Temple's inequality for a quadratic-plus-quartic potential in three dimensions

(a) A particle in three dimensions has H = −∇² + V with V = r⁴/4 + r²/4 (ħ²/2m = 1). E₀ is its lowest energy with angular momentum ℓ = 1. Enclose E₀ from the mean and variance of H in simple states, with a proved bound on the next level.
(b) As in (a), with V = r⁴/2 + r²/4.
(c) As in (a), with V = 9r⁴ + r²/4.

Bounds are rounded outwards (lower ones down, upper ones up), and energy variances are rounded up. Gaps and percentages come from the rounded numbers as printed.

(a) Writing ψ = rYf(r), with Y a spherical harmonic, makes f a radial function in 5 dimensions, with ∇²f = f″ + 4f′/r and weight r⁴.

Let E₁ be the next level in this sector. The harmonic potential V₀ = 9r²/4 has levels eₙ = (3/2)(4n + 5). Since
  V − V₀ + 4 = r⁴/4 − 2r² + 4 = (1/4)(r² − 4)² ≥ 0
min–max gives E₁ ≥ 27/2 − 4 = 19/2.

If E₁ ≥ ρ, then (H − E₀)(H − ρ) ≥ 0, so a state of mean energy η < ρ and variance σ² gives Temple's bounds η − σ²/(ρ − η) ≤ E₀ ≤ η. Take ρ = 19/2.

For f = φ = e^(−5r²/8), (H − 25/4)f = (r⁴/4 − 21r²/16)φ. Averaging over the normalized φ², ⟨rⁿ⁺²⟩/⟨rⁿ⟩ = 2(n + 5)/5, so ⟨r²⟩ = 2, ⟨r⁴⟩ = 28/5, ⟨r⁶⟩ = 504/25 and ⟨r⁸⟩ = 11088/125. Then
  (f, (H − 25/4)f) = ⟨r⁴/4 − 21r²/16⟩ = 7/5 − 21/8 = −49/40
  ‖(H − 25/4)f‖² = ⟨r⁸/16 − 21r⁶/32 + 441r⁴/256⟩ = 693/125 − 1323/100 + 3087/320 = 15687/8000
so η = 25/4 − 49/40 = 201/40 and σ² = 15687/8000 − (49/40)² = 1841/4000. Thus E₀ ≥ 201/40 − (1841/4000)/(19/2 − 201/40) > 4.922.

So 4.922 ≤ E₀ ≤ 5.025, a gap of 2.1% of the height above the bottom of the well. Numerically (uncertified) E₀ ≈ 4.9914. On the same scale the lower bound misses it by 1.4%, and the upper by 0.67%. Weinstein's η − σ, which is first order in σ, gives only E₀ ≥ 4.346 for this state.

(b) The harmonic potential V₀ = 9r²/4 has levels eₙ = (3/2)(4n + 5). Since
  V − V₀ + 2 = r⁴/2 − 2r² + 2 = (1/2)(r² − 2)² ≥ 0
min–max gives E₁ ≥ 27/2 − 2 = 23/2.

Take ρ = 23/2.

For f = φ = e^(−5r²/6), (H − 25/3)f = (r⁴/2 − 91r²/36)φ. Averaging over the normalized φ², ⟨rⁿ⁺²⟩/⟨rⁿ⟩ = 3(n + 5)/10, so ⟨r²⟩ = 3/2, ⟨r⁴⟩ = 63/20, ⟨r⁶⟩ = 1701/200 and ⟨r⁸⟩ = 56133/2000. Then
  (f, (H − 25/3)f) = ⟨r⁴/2 − 91r²/36⟩ = 63/40 − 91/24 = −133/60
  ‖(H − 25/3)f‖² = ⟨r⁸/4 − 91r⁶/36 + 8281r⁴/1296⟩ = 56133/8000 − 17199/800 + 57967/2880 = 203231/36000
so η = 25/3 − 133/60 = 367/60 and σ² = 203231/36000 − (133/60)² < 0.732. Thus E₀ ≥ 367/60 − 0.732/(23/2 − 367/60) > 5.9806.

For f = (1 + 2r²/5)φ with φ = e^(−r²), (H − 6)f = (r⁶/5 − r⁴ + 21r²/20)φ. Averaging over the normalized φ², ⟨rⁿ⁺²⟩/⟨rⁿ⟩ = (n + 5)/4, so ⟨r²⟩ = 5/4, ⟨r⁴⟩ = 35/16, ⟨r⁶⟩ = 315/64, ⟨r⁸⟩ = 3465/256, ⟨r¹⁰⟩ = 45045/1024 and ⟨r¹²⟩ = 675675/4096. Then
  ‖f‖² = ⟨4r⁴/25 + 4r²/5 + 1⟩ = 7/20 + 1 + 1 = 47/20
  (f, (H − 6)f) = ⟨2r⁸/25 − r⁶/5 − 29r⁴/50 + 21r²/20⟩ = 693/640 − 63/64 − 203/160 + 21/16 = 91/640
  ‖(H − 6)f‖² = ⟨r¹²/25 − 2r¹⁰/5 + 71r⁸/50 − 21r⁶/10 + 441r⁴/400⟩ = 27027/4096 − 9009/512 + 49203/2560 − 1323/128 + 3087/1280 = 6111/20480
so η = 6 + (91/640)/(47/20) = 9115/1504 and σ² = (6111/20480)/(47/20) − (91/1504)² < 0.124. Thus E₀ ≥ 9115/1504 − 0.124/(23/2 − 9115/1504) > 6.0377.

So 6.0377 ≤ E₀ ≤ 6.0606, a gap of 0.38% of the height above the bottom of the well. Numerically (uncertified) E₀ ≈ 6.05396. On the same scale the lower bounds 5.9806 and 6.0377 miss it by 1.2% and 0.27%, and the upper bounds 6.1167 and 6.0606 by 1.0% and 0.11%. Weinstein's η − σ, which is first order in σ, gives only E₀ ≥ 5.7083 for the last state.

(c) The harmonic potential V₀ = 16r² has levels eₙ = 4(4n + 5). Since
  V − V₀ + 7 = 9r⁴ − 63r²/4 + 7 = 9(r² − 7/8)² + 7/64 ≥ 0
min–max gives E₁ ≥ 36 − 7 = 29.

Take ρ = 29.

For f = φ = e^(−2r²), (H − 20)f = (9r⁴ − 63r²/4)φ. Averaging over the normalized φ², ⟨rⁿ⁺²⟩/⟨rⁿ⟩ = (n + 5)/8, so ⟨r²⟩ = 5/8, ⟨r⁴⟩ = 35/64, ⟨r⁶⟩ = 315/512 and ⟨r⁸⟩ = 3465/4096. Then
  (f, (H − 20)f) = ⟨9r⁴ − 63r²/4⟩ = 315/64 − 315/32 = −315/64
  ‖(H − 20)f‖² = ⟨81r⁸ − 567r⁶/2 + 3969r⁴/16⟩ = 280665/4096 − 178605/1024 + 138915/1024 = 121905/4096
so η = 20 − 315/64 = 965/64 and σ² = 121905/4096 − (315/64)² = 2835/512. Thus E₀ ≥ 965/64 − (2835/512)/(29 − 965/64) = 10335/704 > 14.68.

So 14.68 ≤ E₀ ≤ 15.08, a gap of 2.7% of the height above the bottom of the well. Numerically (uncertified) E₀ ≈ 14.946. On the same scale the lower bound misses it by 1.8%, and the upper by 0.90%. Weinstein's η − σ, which is first order in σ, gives only E₀ ≥ 12.72 for this state.